Stark shift of AgOH at 20 kV/cm

Treat AgOH as a rigid rotor with principal axes a, b and c, ignoring nuclear spin. Its calculated dipole (B3LYP/def2-TZVPPD) is 4.16 D along the a axis and 1.08 D along the b axis. With no angular momentum about the field, a state is a function of the field's direction n = (x, y, z) in the frame (a, b, c). In GHz, with its rounded rotational constants, a coupling of 0.5034 per D·kV/cm and L = −i n×∇ on the unit sphere,

H = 644.9 L_x² + 8.276 L_y² + 8.172 L_z² − 41.9x − 10.9y.

Bound its lowest eigenvalue E, and how well 20 kV/cm orients the dipole. All claims are about this model, not about experiment.

Bounds, including derived ones and any figure marked "at least", are rounded outwards (lower ones down, upper ones up), and the field term's minimum is rounded down. Gaps and percentages come from the printed bounds.

The field term alone gives E ≥ −43.2946. To use the kinetic energy, take Barta's bound E ≥ min Hψ/ψ with ψ = exp(k·n). The linear part of this local energy is (16.448k_x − 41.9)x + (653.072k_y − 10.9)y, when k_z = 0, and the rest is −644.9(n×k)_x² − 8.276(n×k)_y² − 8.172(n×k)_z². Cancelling the linear part, with k ≈ (2.55, 0.0167, 0), proves E ≥ −53.9, worse than before. The better choice k = (1.3, 0.0163, 0) has

Hψ/ψ ≈ −20.518x − 0.255y − 0.002x² + 0.346xy − 13.811y² − 14.158z².

Add 14.16(x² + y² + z² − 1), which is zero, and complete the squares:

14.16(x + 0.01223y − 0.7246)² + 0.3472(y − 0.005725)² + 0.002217z² − 21.594.

Done in exact fractions, this gives E ≥ −21.60.

From above, k = (1.55, 0.02, 0) has |⟨n⟩| = coth 2|k| − 1/(2|k|) = 0.681511, with |k| = 1.55013, and energy (0.681511/1.55013)(8.224·1.55² + 326.536·0.02² − 41.9·1.55 − 10.9·0.02). Hence E ≤ −19.90.

For a convergent ladder, keep the spherical harmonics up to J, and within the rest replace the field term by its minimum, about −43.2946. That lowers H and leaves only shell J + 1 coupled; higher shells lie above 8.172(J + 2)(J + 3) − 43.2946. At J = 0 the coupled levels solve E = −41.9²/[3(−26.85 − E)] − 10.9²/[3(609.78 − E)], the rest of shell 1 lies at 609.88, and the bound is the least of all these.

J | lower | Ritz (upper) | gap/|E| | time
0 | −42 | 0 | 210% | 5 ms
1 | −23.9 | −17.3 | 33% | 4 ms
2 | −20.12 | −19.87 | 1.2% | 5 ms
3 | −20.0273 | −20.0228 | 0.022% | 6 ms
4 | −20.026217 | −20.026179 | 0.00019% | 8 ms
5 | −20.026211 | −20.026210 | 5.0×10⁻⁶% | 9 ms

So the exponentials miss E by 7.9% from below and 0.63% from above, and the ladder passes them at J = 2 and J = 3. Second-order perturbation theory, −(41.9²/16.448 + 10.9²/653.072)/3 = −35.6, is too low by at least 15. Harmonic libration about the field, with quanta 26.60 and 64.89, gives half their sum less 43.2946, or 2.45, too high by at least 22. Taken alone, the dipole along a gives [−19.987, −19.986] and the dipole along b gives [−0.060652, −0.060651]; their sum is too low by at least 0.020.

E is concave in the field, and its slope against the relative field is −√(41.9² + 10.9²)⟨cos⟩, for the angle between dipole and field. At 19.8 and 20.2 kV/cm it is at least −19.73989 and −20.31324, against at most −20.02621 midway. So (−19.73989 + 20.02621)/0.01 ≤ √(41.9² + 10.9²)⟨cos⟩ ≤ (−20.02621 + 20.31324)/0.01, and for AgOH ⟨cos⟩ lies in [0.6613, 0.6630]. The last Ritz state has ⟨n⟩ = (0.682, 0.007, 0), uncertified, for a dipole along (0.968, 0.252, 0). The next eigenvalue of this H, 16.448 above E without a field, lies in [21.62969, 21.62971] by the last row's matrices, which is 41.6559 to 41.6560 above it.

Gaps and ratios use the printed bounds unless stated. Intermediate decimals and uncertified values are each rounded from full precision. The comparisons with E use the table's best bounds, which are tighter than the worked exponentials'.